Lowest energy at 3/2 flux quanta per cell in a square lattice with plane group p4

A spinless charge in the infinite plane has H = (−i∇ − A)² + V, with

V = 0.2 C₁ − 0.2 C₂ − 0.1 C₃ + 0.1 C₄
C₁ = cos x + cos y
C₂ = cos x cos y
C₃ = cos 2x + cos 2y
C₄ = cos(2x + y) + cos(x − 2y)

Lengths are in units of a/2π and energies of (2πħ/a)²/2m, for a square of side a. Reciprocal vectors G = (h, j) have integer entries, and |G|² = h² + j². The field B = curl A is uniform, and B times the cell's area is 2π × 3/2. Bound the bottom E₀ of the spectrum.

Bounds are rounded outwards (lower ones down, upper ones up) unless marked ≈, and the factors exp(−X/2) and √(1 − exp(−X)) below are rounded up. Percentages come from the printed numbers.

The cell's area is 4π², so B ≈ 0.238732, and without V the Landau levels are (2n + 1)B. Term by term, V ≥ v = −(0.2×2 + 0.2×1 + 0.1×2 + 0.1×2) = −1. Hence E₀ ≥ B + v ≥ −0.762. By the diamagnetic inequality, E₀ is also at least its value with no field, which plane waves put above −0.066. To mix the two, let K = (−i∇ − A)² ≥ B and write H = 0.4K + (0.6K + V). The bracket is at least the bottom of −0.6∇² + V, which plane waves put above −0.127. So E₀ ≥ 0.4B − 0.127 ≥ −0.032, better than either.

Let P project on the lowest Landau level. It turns a wave exp(iG·r) into exp(−X/2) times a unitary, with X = |G|²/2B. These are the waves of V and V²:

wave | G² | sum of coefficients' sizes ≤ | X | exp(−X/2) ≤
C₁ | 1 | 2 | 2.094 | 0.351
C₂ | 2 | 1 | 4.19 | 0.124
C₃ | 4 | 2 | 8.38 | 0.016
C₄ | 5 | 2 | 10.5 | 0.006
C₅ = cos(2x − y) + cos(x + 2y) | 5 | 2 | 10.5 | 0.006
C₆ = cos 2x cos 2y | 8 | 1 | 16.8 | 0.001
C₇ = cos 3x + cos 3y | 9 | 2 | 18.8 | 0.001
C₈ = cos(3x + y) + cos(x − 3y) | 10 | 2 | 20.9 | 0.001
C₉ = cos(3x − y) + cos(x + 3y) | 10 | 2 | 20.9 | 0.001
C₁₀ = cos(3x + 2y) + cos(2x − 3y) | 13 | 2 | 27.2 | 0.001
C₁₁ = cos(3x − 2y) + cos(2x + 3y) | 13 | 2 | 27.2 | 0.001
C₁₂ = cos 4x + cos 4y | 16 | 2 | 33.5 | 0.001
C₁₃ = cos(4x + y) + cos(x − 4y) | 17 | 2 | 35.6 | 0.001
C₁₄ = cos(4x + 2y) + cos(2x − 4y) | 20 | 2 | 41.9 | 0.001

So ‖PVP‖ ≤ 0.4×0.351 + 0.2×0.124 + 0.2×0.016 + 0.2×0.006 = 0.1696. Each wave leaks out of the level with amplitude √(1 − exp(−X)), so the squared coupling to higher levels is at most (0.4×0.937 + 0.2×0.993 + 0.2×1 + 0.2×1)² ≤ 0.948. It's also at most ‖PV²P‖, and
V² = 0.07 − 0.08 C₁ + 0.16 C₂ + 0.05 C₃ − 0.04 C₄ − 0.06 C₅ + 0.07 C₆ − 0.03 C₇ + 0.03 C₈ + 0.02 C₉ − 0.01 C₁₀ − 0.01 C₁₁ + 0.005 C₁₂ − 0.01 C₁₃ + 0.005 C₁₄
makes that at most 0.07 + 0.16×0.351 + 0.16×0.124 + 0.1×0.016 + 0.08×0.006 + 0.12×0.006 + 0.07×0.001 + 0.06×0.001 + 0.06×0.001 + 0.04×0.001 + 0.02×0.001 + 0.02×0.001 + 0.01×0.001 + 0.02×0.001 + 0.01×0.001 ≤ 0.150. The two blocks of H are at least B − 0.1696 ≥ 0.0691 and 3B + v ≥ −0.2839. The 2×2 matrix with that diagonal and squared coupling 0.15 gives E₀ ≥ −0.534, which is no improvement. From above, the level's Gaussian state damps each wave by exp(−X). Centred at (1, 1)π, where C₁ ≈ −2.00, C₂ ≈ 1.00, C₃ ≈ 2.00 and C₄ ≈ −2.00, it gives E₀ ≤ 0.187.

The unitaries for (1, 0) and (0, 1) commute up to exp(±2πi × 2/3), so they reduce to 3×3 clock and shift matrices, times phases exp(iθ₁) and exp(iθ₂). Now let P keep N levels. At each θ, Ritz's method gives an upper bound. Any E < (2N + 1)B + v is a lower one if no eigenvalue falls below it on subtracting [PV²P − (PVP)²]/[(2N + 1)B + v − E] (Schur). The best state's energy is stationary in θ, so a grid of half-spacing δ misses it by at most ½Σ|V(G)|(|h| + |j|)²δ² ≈ 1.90δ², an allowance that the lower bounds include.

N | (2N + 1)B + v | E₀ ≥ | E₀ ≤ | width/(B − E₀) | allowance for θ | time
1 | −0.28 | −0.454 | 0.146 | 361% | 0.0064 | 0.2 s
2 | 0.19 | −0.158 | 0.146 | 183% | 0.0064 | 0.2 s
4 | 1.15 | 0.031 | 0.098 | 40% | 0.00071 | 1.5 s
8 | 3.06 | 0.067 | 0.080 | 7.8% | 7.9×10⁻⁵ | 3.8 s
20 | 8.79 | 0.07253 | 0.07270 | 0.10% | 8.8×10⁻⁶ | 9.1 s

So 0.07253 ≤ E₀ ≤ 0.07270, and the lattice lowers the energy by between 0.16603 and 0.16621. The lowest level's upper bound alone finds 56% of the proved 0.16603. At other fields:

flux quanta | B | E₀ | B − E₀
0 | 0 | [−0.066, −0.065] | [0.065, 0.066]
1 | 0.1592 | [0.016, 0.018] | [0.141, 0.144]
3/2 | 0.238732 | [0.07253, 0.07270] | [0.16603, 0.16621]
4 | 0.6366 | [0.326, 0.328] | [0.308, 0.311]